The spin of four strongly repelling electrons on a pentagonal prism

The 10 sites have one orbital each, and the 15 bonds are 1–2–3–4–5, 6–7–8–9–10, 1–5, 1–6, 2–7, 3–8, 4–9, 5–10 and 6–10. The Hamiltonian is H = −t Σ hᵢⱼ + U Σ nᵢ↑nᵢ↓, where hᵢⱼ = Σσ (c†ᵢσ cⱼσ + h.c.) hops along a bond. Here t = 1, so energies are in units of t.

This finite Hubbard model holds four electrons, and E(S) is its lowest energy with total spin S. Which spin does the ground state have at large U, and from which U on can that be proved?

Each U that suffices for the proof is rounded up, as are bounds marked ≤. Ratios come from the printed numbers.

The one-electron levels are −3, −1.61803 (twice), −1, 0.38197 (twice), 0.61803 (twice) and 2.61803 (twice). The fully polarized state fills the lowest four, for an energy of −7.2361 at any U. Let T be the hopping, P project on states with no doubly occupied site, and Q = 1 − P. At U = ∞ only PTP is left.

S | multiplets in P | in Q | lowest of T | lowest of PTP
0 | 420 | 405 | −9.2361 | −7.1908
1 | 630 | 360 | −9.2361 | −7.5193
2 | 210 | 0 | −7.2361 | −7.2361

The triplet wins at U = ∞, and since that state feels no repulsion, its energy E* ≈ −7.5193 is an upper bound at every U. For another spin, let γ be the height of PTP above E*, and κ the depth of T below E*, so that Q(H − E*)Q ≥ U − κ. With B = QTP, the Schur complement shows that this spin lies above E* once U > κ + ‖B(PTP − E*)⁻¹B†‖, and more crudely once U > κ + ‖B‖²/γ. For S = 0 the crude value is about 1.7168 + 22.06/0.3285. Keeping all of QHQ gives the exact U at which the spin passes E*. Each value is rounded up and verified (0.7 s in all), and covers every larger U. S = 2 has no states in Q, and stays above E*.

S | κ | γ | ‖B‖² | U that suffices: crude | with the resolvent | with all of QHQ
0 | 1.7168 | 0.3285 | 22.06 | 68.9 | 27.3 | 21.7

So the ground state is a triplet for every U ≥ 21.7. The crude test asks for 3.2 times that, and the resolvent for 1.26 times. The triplet's own energy is lower at finite U, and an upper bound found at one U holds for all smaller U. Using it in place of E* extends the proof a step at a time.

from U | E(1) ≤ | first other spin to reach it | proved down to U
21.7 | −7.8000 | 0 | 10.2
10.2 | −8.0443 | 0 | 6.2
6.2 | −8.2611 | 0 | 4.16
4.16 | −8.4487 | 0 | 2.93
2.93 | −8.6076 | 0 | 2.12
2.12 | −8.7396 | 0 | 1.55
1.55 | −8.8489 | 0 | 1.15
1.15 | −8.9352 | 0 | 0.86

Together these prove S = 1 for all U ≥ 0.86, where we stop. Uncertified values of E(S) − E*, for the spins that depend on U, are:

U | S = 0 | S = 1
1 | −1.371 | −1.451
2 | −1.113 | −1.242
5 | −0.641 | −0.843
10 | −0.287 | −0.533
20 | −0.023 | −0.302
50 | 0.176 | −0.130
100 | 0.250 | −0.066

Other electron numbers N < 10 go the same way, where no spin has over 2600 multiplets. Each other spin listed has no states in Q, and so stays above E* at every U.

N | E* | other S | κ | γ
2 | −5.4937 (S = 0) | 1 | −0.8757 | 0.8757
3 | −6.5659 (S = 1/2) | 3/2 | −0.3298 | 0.3298